Driven Jaynes–Cummings model with a Kerr term: seventh level of a sector

A doublet (σz = ±1, σ₊ = σ₋† = |↑⟩⟨↓|) couples to an untruncated oscillator a. In units of a's quantum,
H = a†a + 2.5σz + 0.25a†²a² + 0.4(aσ₊ + a†σ₋) + 0.5(σ₊ + σ₋).
Enclose the seventh-lowest eigenvalue E among the states that H connects to |0,↓⟩ (no quanta).

Bounds are rounded outwards (lower ones down, upper ones up). Gaps and percentage errors come from the printed numbers.

aσ₊ annihilates |0,↓⟩, and σ₊ and a†σ₋ alternately generate |0,↓⟩, |0,↑⟩, |1,↓⟩, |1,↑⟩, |2,↓⟩, …. In this chain d(n) = ⟨n|H|n⟩ and β(n) = ⟨n−1|H|n⟩², counting sites from 0.
|j,↓⟩: d(2j) = 0.25j² + 0.75j − 2.5, β(2j) = 0.16j.
|j,↑⟩: d(2j+1) = 0.25j² + 0.75j + 2.5, β(2j+1) = 0.25.
Thus d = −2.5, 2.5, −1.5, 3.5, 0, 5, 2, 7, … and β = 0, 0.25, 0.16, 0.25, 0.32, 0.25, 0.48, 0.25, ….

For any weight q > 0, a link can lower the energy by at most qψ(n)² + (β/q)ψ(n−1)², by a completed square. So H ≥ diag R, with R(n) = d(n) − q(n) − β(n+1)/q(n+1) and q(0) = 0. For the tail, q(2j) = 0.64j and q(2j+1) = 5 give
R(2j) = 0.25j² + 0.75j − 2.5 − 0.64j − 0.05 = 0.25j² + 0.11j − 2.55,
R(2j+1) = 0.25j² + 0.75j + 2.5 − 5 − 0.25 = 0.25j² + 0.75j − 2.75.
Beyond site 10, R(n) ≥ R(12) = 7.11 ≥ x = 4.226, so there the pivots of H − x, eliminated inwards by p(n) = d(n) − x − β(n+1)/p(n+1), are at least q(n). From q(11) = 5, rounding down:
p(10): 3.274 − 0.25/5 → 3.224
p(9): 5.274 − 0.8/3.224 → 5.025
p(8): 0.274 − 0.25/5.025 → 0.224
p(7): 2.774 − 0.64/0.224 → −0.084
p(6): −2.226 + 0.25/0.084 → 0.75
p(5): 0.774 − 0.48/0.75 → 0.134
p(4): −4.226 − 0.25/0.134 → −6.092
p(3): −0.726 + 0.32/6.092 → −0.674
p(2): −5.726 + 0.25/0.674 → −5.356
p(1): −1.726 + 0.16/5.356 → −1.697
p(0): −6.726 + 0.25/1.697 → −6.579
With six negative pivots, Sylvester's law of inertia allows at most six levels below x, so E ≥ 4.226.

Cutting the chain after site 10 can only raise each level (Ritz). At x = 4.228, rounding up:
p(10): 3.272 → 3.272
p(9): 5.272 − 0.8/3.272 → 5.028
p(8): 0.272 − 0.25/5.028 → 0.223
p(7): 2.772 − 0.64/0.223 → −0.097
p(6): −2.228 + 0.25/0.097 → 0.35
p(5): 0.772 − 0.48/0.35 → −0.599
p(4): −4.228 + 0.25/0.599 → −3.81
p(3): −0.728 + 0.32/3.81 → −0.644
p(2): −5.728 + 0.25/0.644 → −5.339
p(1): −1.728 + 0.16/5.339 → −1.698
p(0): −6.728 + 0.25/1.698 → −6.58
Seven are negative, so E < 4.228.

Likewise, with more digits and enough sites to converge, for levels 1 to 8:
level | uncoupled | lower | upper
1 | −2.5 | −2.5511 | −2.5510
2 | −1.5 | −1.5879 | −1.5878
3 | 0 | −0.1350 | −0.1349
4 | 2 | 1.8050 | 1.8051
5 | 2.5 | 2.5861 | 2.5862
6 | 3.5 | 3.6346 | 3.6347
7 | 4.5 | 4.2266 | 4.2267
8 | 5 | 5.1958 | 5.1959
Levels 6 and 7 stay at least 0.591 apart.

Levels 6 to 8 have the mean spacing D ≈ 0.781. Each row is a separate certificate, whose pivots keep more digits than the worked ones.
last site kept | lower (pivots) | upper (chain cut there) | gap/D | time
6 | 1.75 (tail) | 5.20 | 4.4 | 3 ms
7 | 1.89 (tail) | 5.20 | 4.2 | 4 ms
8 | 4.226 | 4.273 | 0.060 | 4 ms
9 | 4.2266 | 4.2289 | 0.0029 | 4 ms
11 | 4.22669485 | 4.22669551 | 8.5e-7 | 4 ms
12 | 4.2266951377 | 4.2266951405 | 3.6e-9 | 4 ms
(tail): set by the least R further out.

The uncertified eigenvector's largest weights are 91.5% on |4,↓⟩ and 7.1% on |3,↑⟩, with ⟨a†a⟩ ≈ 3.92 and ⟨σz⟩ ≈ −0.836. Second-order perturbation theory about site 8 gives 4.5 − 0.64/2.5 − 0.25/5 ≈ 4.194, which is too low by 4.2% of D.